A donor in a parabolic dot and a magnetic field

The confinement has ω_x = 0.5, ω_y = 0.5 and ω_z = 0.5, and B = 1 lies along z. In effective atomic units and without spin, H = ½(p + A)² + 0.125x² + 0.125y² + 0.125z² − 1/r, with A = (−½y, ½x, 0). Enclose E, the lowest level with L_z = m = −1 and odd parity under z → −z, in the 3D continuum.

Bounds, including intermediate ones, are rounded outwards (lower ones down, upper ones up), and each ε up to which W ≥ 0 is proved is rounded down. Gaps and percentages come from the printed numbers.

In this sector H = H₀ − 1/r with H₀ = ½p² + 0.25ρ² + 0.125z² − 0.5, where ρ² = x² + y². Its transverse frequency is 0.7071. Its spectrum in the sector starts at E₀ = 2·0.7071 + 1.5·0.5 − 0.5 ≈ 1.664.

Dropping the harmonic terms leaves the Coulomb level n = 3, so E ≥ −1/18 − 0.5. By the diamagnetic inequality in the half-space z > 0, 0.17(p + A)² − 1/r ≥ −0.125/0.34. The rest of H is at least 1.3260, so E ≥ 0.9583. The tangent 0.25ρ² ≥ 0.6991 − 0.48875/ρ² turns |m| = 1 into 0.15 and n into 2.15, so dropping the well in z, E ≥ 0.0909. Giving 0.105p² to the attraction puts its level n = 3 at −(1/18)/0.21. Then H₀ − 0.105p² starts at 2.1642·√0.79 − 0.5 ≥ 1.4235. Together, E ≥ 1.1589. From above, the trial function r² e^(−λr) with nℓ = 3d has ⟨H⟩ = 0.5λ² − (1/3)λ − 0.5 + 2.75/λ², and λ = 1.6 gives E ≤ 1.3209.

To prove E ≥ ε, show that H − ε has no negative eigenvalue. For a share t of the kinetic energy, write H − ε = [t(p² + λ²)/2 − 1/r] + W. The bracket is diagonal in the Sturmians, which are Coulomb functions with the common exponent λ and ⟨1/r⟩ = 1. Its entries are tλn − 1, with n = radial nodes + ℓ + 1, so only the first few are negative. If W ≥ 0, then W ≥ WP(PWP)⁻¹PW for any projector P (Aronszajn), and with P on a few Sturmians that leaves a finite matrix. For one function φ, with w = ⟨s, Wφ⟩ on each Sturmian s, the determinant changes sign, so that one negative eigenvalue is lifted, if ⟨φ, Wφ⟩ + Σw²/(tλn − 1) < 0. Sturmians left out of a table have w = 0.

Take t = 0.177, λ = 1.8 and ε = 1.1762. Then H₀ − 0.0885p² starts at 2.1642·√0.823 − 0.5 ≥ 1.4633. That is at least ε + tλ²/2 = 1.46294, so W ≥ 0. For the single Sturmian φ with nℓ = 3d,
  Wφ = [4.4442/r − 3.2962 + 0.25ρ² + 0.125z²]φ.
The table has each operator's element between s and φ at λ = 1. By scaling, w is their sum with the weights −3.2962/1.8 ≈ −1.83122, 0.25/1.8³ ≈ 0.0428669 and 0.125/1.8³ ≈ 0.0214335, plus 4.4442 for s = φ.
s (nℓ) | overlap | ρ² | z² | w | tλn − 1 | w²/(tλn − 1)
3d | 3 | 24 | 18 | 0.3651 | −0.0442 | −3.016
4d | −√6/2 | −12√6 | −9√6 | 0.5102 | 0.2744 | 0.9486
5d | 0 | 24√21/7 | 18√21/7 | 0.9261 | 0.593 | 1.446
5g | 0 | −30√14/7 | 30√14/7 | −0.3437 | 0.593 | 0.1992
6d | 0 | −6√14/7 | −9√14/14 | −0.1890 | 0.9116 | 0.03918
6g | 0 | 6√35/7 | −6√35/7 | 0.1087 | 0.9116 | 0.01296
The last column and ⟨φ, Wφ⟩ = 0.3651 add up to −0.0050 < 0. That lifts the bracket's only negative entry, so E ≥ 1.1762.

Now P takes all Sturmians with n ≤ N. The upper bound is Rayleigh–Ritz's in the same shells, with its own λ, and both are checked in interval arithmetic.
N | functions | λ | t | lower | upper | gap/binding | seconds, given λ
3 | 1 | 1.8 | 0.177 | 1.176 | 1.33 | 0.32 | 0.01
4 | 2 | 2.4 | 0.1217 | 1.1777 | 1.229 | 0.11 | 0.01
5 | 4 | 2 | 0.1551 | 1.1791 | 1.195 | 0.033 | 0.01
7 | 9 | 2 | 0.155 | 1.17942 | 1.1811 | 0.0035 | 0.02
9 | 16 | 3 | 0.08643 | 1.179622 | 1.17976 | 2.8e-4 | 0.02
12 | 30 | 3 | 0.08643 | 1.17963862 | 1.1796400 | 2.8e-6 | 0.02
16 | 56 | 4 | 0.053 | 1.179638823 | 1.179638880 | 1.2e-7 | 0.01
With E₀ ≈ 1.6642135624, the binding energy obeys 0.484574682 ≤ E₀ − E ≤ 0.484574740, and relative gaps use its lower end. The earlier lower bounds fall short of the best upper one by 358% (free atom), 46% (diamagnetic inequality), 225% (tangent), 4.3% (shared kinetic energy) and 0.71% (one-function projection). For a host like InP (mass 0.08, permittivity 12.5) the energy unit is 13.9 meV, so this level lies about 6.74 meV below E₀ at 9.63 T.

Keeping only the lowest angular momenta, at N = 9 and the same λ, with t searched afresh:
max ℓ | its weight in ψ at N = 16 (uncertified) | lower | upper
2 | 0.9833 | 1.1788 | 1.202
4 | 0.0165 | 1.179617 | 1.18024
6 | 2.0e-4 | 1.179620 | 1.17976

At N = 9 and λ = 3, a small t leaves more Sturmians with tλn < 1, and a large t makes W ≥ 0 fail sooner:
t | 1/(tλ) | W ≥ 0 is proved up to ε = | lower
0.009 | 37.0 | 1.6139 | none found
0.02 | 16.7 | 1.5524 | none found
0.05 | 6.67 | 1.3844 | 1.1748
0.08643 | 3.86 | 1.17963 | 1.179622
0.17 | 1.96 | 0.7066 | 0.706

The best Ritz function's moments (uncertified), with the first trial's in brackets, are ⟨1/r⟩ ≈ 0.503 (0.533), ⟨ρ²⟩ ≈ 2.58 (3.13) and ⟨z²⟩ ≈ 2.57 (2.34).

Other levels, bounded the same way:
sector | level | lower | upper | level − E ≥ | ≤
m = 0, even in z | 1 | −0.14279 | −0.14269 | −1.32243 | −1.32232
m = 0, odd in z | 1 | 0.84798 | 0.84799 | −0.33166 | −0.33164
m = −1, even in z | 1 | 0.51421 | 0.51422 | −0.66543 | −0.66541

Varying a factor on the confining frequencies:
factor | E₀ | binding at least | at most
0.3 | 0.7690 | 0.34058 | 0.34059
0.7 | 1.246 | 0.43063 | 0.43066
1 | 1.664 | 0.48457 | 0.48458
1.4 | 2.270 | 0.54948 | 0.54954